Barta bounds for the 3dδ level of CH⁶⁺ at R = 3

An electron in ℝ³ has H = −½Δ − 6/r_A − 1/r_B in atomic units, with A and B fixed 3 apart. With ξ = (r_A+r_B)/3 and η = (r_B−r_A)/3, 3dδ is ρ²e^(2iφ)f(ξ)g(η), in cylindrical ρ and φ, where f has no node and g has no node. We enclose its energy E without any integral.

Bounds are rounded outwards (lower ones down, upper ones up). Gaps come from the printed bounds.

The atomic ψ = ρ²e^(2iφ)exp(−2r_A) has Hψ/ψ = −2 − 1/r_B, which has no floor. With both cusps, ρ²e^(2iφ)exp(−2r_A − (1/3)r_B) has Hψ/ψ = −37/18 − (2/3)cos θ, where AB subtends θ at the electron, so −49/18 ≤ E ≤ −25/18.

For E = −(2/9)p², 2r_Ar_B(H−E) acts on fg as the sum of
X = −(ξ²−1)∂² − 6ξ∂ + p²(ξ²−1) − 21ξ and Y = −(1−η²)∂² + 6η∂ + p²(1−η²) − 15η.
X's lowest eigenvalue α and Y's lowest β grow with p and cancel at 3dδ, so α + β ≥ 0 at some p proves E ≥ −(2/9)p². By Barta's inequality they lie within the ranges of Xf/f and Yg/g for positive trial functions.

From below, take p = 3.24, t = (ξ−1)/(ξ+1) in [0,1), and f = (ξ+1)^(0.25) e^(−3.24ξ)h(t). Then Xf/f has the term (6.48×3.25 − 21)ξ ≥ 0.06, and the rest is −2.37 − 0.5625t − [t(1−t)²h″ + (3 − 14.46t − 1.5t²)h′]/h. Put h = exp(∫v dt) with v = 0.04. That makes the rest
−2.49 + 0.0143t + 0.0632t² − 0.0016t³,
which runs from −2.4900 at t = 0 to −2.4141 at 1. Adding the ξ term's 0.06, α ≥ −2.430.
Put g = exp(∫v dη) with v = 2.56 + 0.48η. Then Yg/g = 10.4976 − 15η − 10.4976η² − (1−η²)(7.0336 + 2.4576η + 0.2304η²) + 6η(2.56 + 0.48η)
= 3.464 − 2.0976η − 0.8144η² + 2.4576η³ + 0.2304η⁴,
whose turning and end values are 2.5200 at η = −1, 4.0286 at −0.44, 2.4700 at 0.63 and 3.2400 at 1. So β ≥ 2.470, α + β ≥ 0.04, and E ≥ −(2/9)(3.24)² ≥ −2.333. Here and below, coefficients are shown rounded, but each step and value uses the exact ones.

From above, take p = 3.21, and f = (ξ+1)^(0.27) e^(−3.21ξ)h(t). Then Xf/f has the term (6.42×3.27 − 21)ξ ≤ −0.0066, and the rest is −2.5434 − 0.6129t − [t(1−t)²h″ + (3 − 14.3t − 1.54t²)h′]/h. Put h = exp(∫v dt) with v = 0.04. That makes the rest
−2.6634 − 0.0425t + 0.0648t² − 0.0016t³,
whose turning and end values are −2.6634 at t = 0, −2.6704 at 0.33 and −2.6427 at 1. Adding the ξ term's −0.0066, α ≤ −2.649.
Put g = exp(∫v dη) with v = 2.79 + 0.14η. Then Yg/g = 10.3041 − 15η − 10.3041η² − (1−η²)(7.9241 + 0.7812η + 0.0196η²) + 6η(2.79 + 0.14η)
= 2.38 + 0.9588η − 1.5596η² + 0.7812η³ + 0.0196η⁴,
whose turning and end values are −0.9000 at η = −1, 2.5684 at 0.49, 2.5569 at 0.80 and 2.5800 at 1. So β ≤ 2.580, α + β ≤ −0.069, and E ≤ −(2/9)(3.21)² ≤ −2.289.

At p = 3.24, α's floor −2.430 becomes −2.88 without the coefficient 0.04. At p = 3.24, β's floor 2.470 becomes −12.12 without the coefficient 2.56 and −0.36 without the coefficient 0.48. Without (ξ+1)^(0.25), Xf/f would fall like −1.56ξ and give no bound.

Tuning p and the polynomials in the two exponents, of the listed degrees in t and η, gives these bounds on E. It starts from a fit to the finite-difference results below. The slack is how far the floors lie under α and β at the true p.
degrees | lower | upper | gap/(−E) | slack under α, β | time
0, 0 | −6.63 | −0.93 | 247% | 0.5, 18 | 2 ms
0, 1 | −2.73 | −2.27 | 20% | 0.5, 3 | 30 ms
1, 2 | −2.325 | −2.300 | 1.1% | 0.0005, 0.2 | 50 ms
1, 3 | −2.3073 | −2.3024 | 0.21% | 0.0005, 0.03 | 60 ms
2, 4 | −2.30407 | −2.30368 | 0.017% | 2×10⁻⁵, 0.003 | 60 ms
3, 6 | −2.3037713 | −2.3037660 | 0.00023% | <10⁻⁶, 2×10⁻⁵ | 90 ms

Finite differences, uncertified, give E ≈ −2.30377 and α = −β ≈ −2.585. At degree 2, the best Yg/g touches its floor at −1.00 (weight 0.06) and 0.63 (weight 0.94), the weights being the Lagrange multipliers of the search for the highest floor. As a distribution these have ⟨η⟩ = 0.53 and ⟨η²⟩ = 0.43, against the true 0.58 and 0.39.